Ground-space overlaps and the gap of a qutrit chain with a matrix-product ground state

On an infinite chain with the states |0⟩, |1⟩, |2⟩, Ω has amplitudes ⋯A(s₁)A(s₂)⋯, where
A(0) = [[0,1], [0,2]]
A(1) = [[2,0], [1,2]]
A(2) = [[0,3], [−1,2]]
In H = Σhᵢ, each h projects 2 adjacent sites on the kernel of their density matrix in Ω. Bound the bulk gap Δ.

All bounds are rounded outwards (lower ones down, upper ones up). Percentages come from the printed bounds.

The entries of A(s₁)A(s₂) give the 2-site states that occur in Ω:
(1,1): |01⟩ − |02⟩ + 4|11⟩ + 3|21⟩ − 3|22⟩
(1,2): 2|00⟩ + 2|01⟩ + 2|02⟩ + 2|10⟩ + 6|12⟩ + 6|20⟩ + 6|21⟩ + 6|22⟩
(2,1): 2|01⟩ − 2|02⟩ + 4|11⟩ − 2|12⟩ − 2|22⟩
(2,2): 4|00⟩ + 4|01⟩ + 4|02⟩ + 5|10⟩ + 4|11⟩ + 7|12⟩ + 3|20⟩ + 4|21⟩ + |22⟩
They span 4 of 9 dimensions. Products of length 2 span all 2×2 matrices and 3 sites have exactly 4 zero-energy states. So on any longer stretch those differ only by their end indices, and Ω is the infinite chain's only one.

Lower bounds. Let εₘ be the least nonzero level of m consecutive terms with open ends. Terms more than 1 apart commute, so their products are ≥ 0, and ‖h‖ ≤ 1. Squaring the block and adding its translates, as Knabe did, then gives Δ ≥ (mεₘ − 1)/(m − 1), which no length below makes positive. A semidefinite program also finds a γ for which H² − γH splits into positive m-term pieces and positive distant products, so Δ ≥ γ.
m | largest matrix | εₘ ≥ | unknowns in the program | γ | seconds
2 | 27 | 0.2148 | 15 | 0.0408 | 0.02
3 | 81 | 0.1358 | 276 | 0.04625 | 0.2
4 | 243 | 0.1005 | 3003 | 0.04665 | 9
5 | 729 | 0.0823 | – | not run | 0.4

The transfer map E(X) = ΣA(s)XA(s)ᵀ is [[4,0,0,10], [2,4,−3,8], [2,−3,4,8], [2,0,0,12]] on X₁₁,X₁₂,X₂₁,X₂₂. From (x − 1)(x − 2)(x − 7)(x − 14) = 0 its top eigenvalue is λ = 14, with left eigenvector L = diag(1, 5) and right R = [[13,10], [10,13]]. The next in modulus is 7, so the correlation length is 1.44.

Inner products of n-site ground states are entries of Eⁿ:
E²: [[36,0,0,160], [26,25,−24,124], [26,−24,25,124], [32,0,0,164]]
E³: [[464,0,0,2280], [354,172,−171,1756], [354,−171,172,1756], [456,0,0,2288]]
E⁴: [[6416,0,0,32000], [4930,1201,−1200,24620], [4930,−1200,1201,24620], [6400,0,0,32016]]
They fix δ = ‖G_XY G_YZ − G_XYZ‖, where G projects on the zero-energy states of adjacent stretches X, Y, Z. Following Fannes, Nachtergaele and Werner, cover the chain by blocks XY of m terms, s = |X| = |Z| sites apart. Each is at least εₘ(1 − G), and those projectors add up to an operator with gap at least 1 − 2δ. Averaging over the s placements gives Δ ≥ (s/m)εₘ(1 − 2δ):
2+1+2 sites: δ ≤ 0.833, no bound
2+2+2 sites: δ ≤ 0.47, Δ ≥ (2/3)·0.1358·0.06 ≥ 0.00543
3+2+3 sites: δ ≤ 0.49, Δ ≥ (3/4)·0.1005·0.02 ≥ 0.00150
3+3+3 sites: δ ≤ 0.255, Δ ≥ (3/5)·0.0823·0.49 ≥ 0.0241
Nachtergaele's martingale method instead sorts an excitation by the leftmost site Z at which it leaves the ground space. If YZ has n sites and m terms, X is infinite and δ√n < 1, then Δ ≥ εₘ(1 − δ√n)²/m:
∞+2+1 sites: δ ≤ 0.44, δ√3 ≤ 0.763, Δ ≥ 0.2148·0.237²/2 ≥ 0.00603
∞+3+1 sites: δ ≤ 0.225, δ√4 ≤ 0.45, Δ ≥ 0.1358·0.55²/3 ≥ 0.0136
∞+4+1 sites: δ ≤ 0.114, δ√5 ≤ 0.255, Δ ≥ 0.1005·0.745²/4 ≥ 0.0139
∞+5+1 sites: δ ≤ 0.0568, δ√6 ≤ 0.14, Δ ≥ 0.0823·0.86²/5 ≥ 0.0121

One site has density matrix [[273,380,199], [380,577,255], [199,255,242]]/1092. A single mode Σₓe^(ikx)(Oₓ − ⟨O⟩)Ω is orthogonal to Ω, so Δ is at most its energy f/S, where f and S are the Fourier sums over all x of ⟨O₀†HOₓ⟩ and of the connected Cₓ = ⟨O₀†Oₓ⟩. Cₓ and S come from unrounded values:
O | ⟨O⟩ | C₀, C₁, C₂ | f | k | S | Δ ≤
|0⟩⟨0| | 1/4 | 3/16, 1/112, 1/784 | 0.285 − 0.0482 cos k | 0 | 5/24 | 1.14
|0⟩⟨1| | 95/273 | 0.407, 0.00136, −55/74529 | 0.608 − (151/1092) cos k | 0 | 0.407 | 1.16
|0⟩⟨2| | 0.182 | 0.188, 0.00447, 0.00877 | 0.2606 − 0.04902 cos k | 0 | 0.2349 | 0.901
|1⟩⟨0| | 95/273 | 0.129, 0.00136, −55/74529 | 0.1394 − 0.02608 cos k | 0 | 0.1285 | 0.882
|1⟩⟨1| | 0.528 | 0.249, −0.0249, −0.00446 | 0.298 − 0.0457 cos k | π/2 | 0.258 | 1.16
|1⟩⟨2| | 85/364 | 0.167, 0.0807, 0.0395 | 0.13486 + 0.029794 cos k | 0 | 0.48719 | 0.338
|2⟩⟨0| | 0.182 | 0.217, 0.00447, 0.00877 | 0.0970 − 0.0437 cos k | 0 | 0.263 | 0.203
|2⟩⟨1| | 85/364 | 0.474, 0.0807, 0.0395 | 0.204 − 0.0376 cos k | 0 | 0.794 | 0.210
|2⟩⟨2| | 121/546 | 0.172, −0.0262, −0.00502 | 0.1068 − 0.05039 cos k | 0 | 0.1081 | 0.522
Optimizing a plane wave of one tensor that replaces the A's on 1, 2, 3, 4, 5 sites (8, 24, 72, 216, 648 parameters, 2 s) gives Δ ≤ 0.04701, 0.04694, 0.04694, 0.04694, 0.04693 at k = 0.

So 0.04665 ≤ Δ ≤ 0.04693, a width of 0.60% of the upper bound. Overlapping blocks reach 51% of the upper bound, and the martingale method 30%.